Lowest level of a quantum-well structure with 150 meV barriers

In this cross-section the outer rectangles reach to infinity. The inner columns are 6, 6 and 6 nm wide, and the inner rows, from the top, 6, 8 and 4 nm high.

  1    2    3    4    5
 [6]  [7]  [8]  [9] [10]
 11  [12]  13  [14]  15
 16  [17]  18  [19] [20]
 21   22   23   24   25

Brackets mark the well material, with V = 0 and effective mass m = 0.067. Elsewhere V = 150 meV and m = 0.084. Bound the lowest level E of −∇·c∇ + V in the plane, where c = (38.1/m) meV·nm², and its binding energy below the continuum of the quantum wells. Then bound the probabilities of some well-occupied rectangles.

Bounds, including those on the binding energy and probabilities, are rounded outwards (lower ones down, upper ones up). Gaps, binding energies and the probabilities' ranges come from the printed bounds.

In meV and nm, c = 568.7 in the well and 453.6 outside. Motion along any one column or row costs at least that line's one-dimensional lowest level ε.

line | well widths | ε ≥
column 1, 6, 11, 16, 21 | 6 nm | 50.7
column 2, 7, 12, 17, 22 | 18 nm | 11.1
column 3, 8, 13, 18, 23 | 6 nm | 50.7
column 4, 9, 14, 19, 24 | 18 nm | 11.1
column 5, 10, 15, 20, 25 | 6 nm and 4 nm | 50.6
row 1, 2, 3, 4, 5 | no well | 150
row 6, 7, 8, 9, 10 | unbounded | 0
row 11, 12, 13, 14, 15 | 6 nm and 6 nm | 48.9
row 16, 17, 18, 19, 20 | 6 nm and unbounded | 0
row 21, 22, 23, 24, 25 | no well | 150

The outermost lines put the continuum's edge between 50.6863 and 50.6864. With ε as the potential along the other axis, and the smaller c throughout, the adiabatic bound is E ≥ 31.3 by columns and 33.4 by rows. Hard walls around a 6 nm strip give E ≤ 568.7×π²/36 ≤ 156.0, too high to show binding.

Hersch's method gives each shared border its own number p, and adds p∫ψ² over that border to the energy on one side and −p∫ψ² on the other, which changes nothing in total. Each rectangle then separates into intervals with these Robin coefficients at their ends (c∂ψ/∂n + pψ = 0), and E is at least the lowest rectangle's level. The table gives each interval's two coefficients and its ground state, with rounded constants and coordinates measured within the rectangle, and adds up the exact levels, each rounded down.

rectangle | x ends: ground state | y ends: ground state | level ≥
1 | (open, −35): exp(0.0772x) | (−220, open): exp(−0.485y) | 150 − 2.8 − 106.8 = 40.4
2 | (35, −15): cos(0.0664x − 0.86) | (−225, open): exp(−0.496y) | 150 + 1.9 − 111.7 = 40.2
3 | (15, 10): cos(0.0944x − 0.34) | (−225, open): exp(−0.496y) | 150 + 4.0 − 111.7 = 42.3
4 | (−10, 35): cos(0.0820x + 0.26) | (−225, open): exp(−0.496y) | 150 + 3.0 − 111.7 = 41.3
5 | (−35, open): exp(−0.0772x) | (−220, open): exp(−0.485y) | 150 − 2.8 − 106.8 = 40.4
6 | (open, −55): exp(0.0967x) | (150, 220): cos(0.282y − 0.75) | −5.4 + 45.2 = 39.8
7 | (55, 10): cos(0.129x − 0.64) | (45, 225): sin(0.230(6−y) + 0.53) | 9.5 + 29.9 = 39.4
8 | (−10, −10): cosh(0.0772x − 0.23) | (130, 225): cos(0.276y − 0.69) | −3.4 + 43.2 = 39.8
9 | (10, 55): cos(0.129x − 0.14) | (45, 225): sin(0.230(6−y) + 0.53) | 9.5 + 29.9 = 39.4
10 | (−55, open): exp(−0.0967x) | (150, 220): cos(0.282y − 0.75) | −5.4 + 45.2 = 39.8
11 | (open, −165): exp(0.364x) | (5, −150): cosh(0.334y + 0.033) | 150 − 60.1 − 50.6 = 39.3
12 | (165, 145): cos(0.266x − 0.83) | (115, −45): sinh(0.0215y + 0.11) | 40.1 − 0.3 = 39.8
13 | (−145, −155): cosh(0.398x − 1.1) | (25, −130): cosh(0.290y + 0.19) | 150 − 72.0 − 38.3 = 39.7
14 | (155, 160): cos(0.268x − 0.79) | (90, −45): sinh(0.0467y + 0.30) | 40.7 − 1.3 = 39.4
15 | (−160, open): exp(−0.353x) | (−90, −150): cosh(0.341y − 0.66) | 150 − 56.5 − 52.9 = 40.6
16 | (open, −245): exp(0.540x) | (180, −5): sin(0.244y + 0.55) | 150 − 132.4 + 26.9 = 44.5
17 | (245, 220): cos(0.308x − 0.95) | (250, −115): sinh(0.150y + 0.36) | 53.9 − 12.9 = 41.0
18 | (−220, −225): cosh(0.533x − 1.5) | (170, −25): sin(0.202y + 0.50) | 150 − 128.8 + 18.5 = 39.7
19 | (225, 110): cos(0.267x − 0.98) | (245, −90): sinh(0.00575y + 0.013) | 40.6 − 0.1 = 40.5
20 | (−110, open): exp(−0.193x) | (215, 90): cos(0.327y − 0.86) | −21.3 + 60.8 = 39.5
21 | (open, −130): exp(0.287x) | (open, −180): exp(0.397y) | 150 − 37.3 − 71.5 = 41.2
22 | (130, 100): cos(0.258x − 0.84) | (open, −250): exp(0.551y) | 150 + 30.1 − 137.8 = 42.3
23 | (−100, −115): cosh(0.320x − 0.85) | (open, −170): exp(0.375y) | 150 − 46.6 − 63.8 = 39.6
24 | (115, 50): cos(0.220x − 0.86) | (open, −245): exp(0.540y) | 150 + 21.9 − 132.4 = 39.5
25 | (−50, open): exp(−0.110x) | (open, −215): exp(0.474y) | 150 − 5.6 − 102.0 = 42.4

Hence E ≥ 39.3, set by rectangle 11. Subdividing tightens this. Each row below uses the optimal p on its grid for the lower bound, and Rayleigh–Ritz with piecewise biquadratic functions for the upper one. Those end in exponential tails.

parts per inner side | per open side | numbers p | lower | upper | gap/binding | time
1 | 1 | 40 | 39.80 | 42.56 | 28% | 7 ms
2 | 2 | 180 | 40.51 | 41.21 | 7.2% | 20 ms
4 | 4 | 760 | 40.83 | 40.98 | 1.5% | 60 ms
8 | 8 | 3120 | 40.924 | 40.960 | 0.37% | 0.4 s
16 | 17 | 13284 | 40.9497 | 40.9585 | 0.090% | 1.9 s

It binds by 9.7278 to 9.7367 meV (the table divides by the first), where the adiabatic bound allows 17.3 and the certificate 11.4.

Add a potential ±v where the ground state has probability P. As a trial state it gives E(±v) ≤ E ± vP, so with E ≤ 40.9585, Hersch's lower bounds on E(+v) and E(−v) confine P.

place | v | E(+v) ≥ | E(−v) ≥ | proved range of P | best trial state
9 | 2 | 41.2447 | 40.5766 | 14.3% to 19.1% | 16.7%
8 | 2 | 41.2395 | 40.5957 | 14.0% to 18.2% | 16.1%
7 | 2 | 41.2216 | 40.5986 | 13.1% to 18.0% | 15.6%
14 | 2 | 41.1534 | 40.6719 | 9.7% to 14.4% | 12.0%
the barrier | 5 | 41.5151 | 40.3163 | 11.1% to 12.9% | 12.0%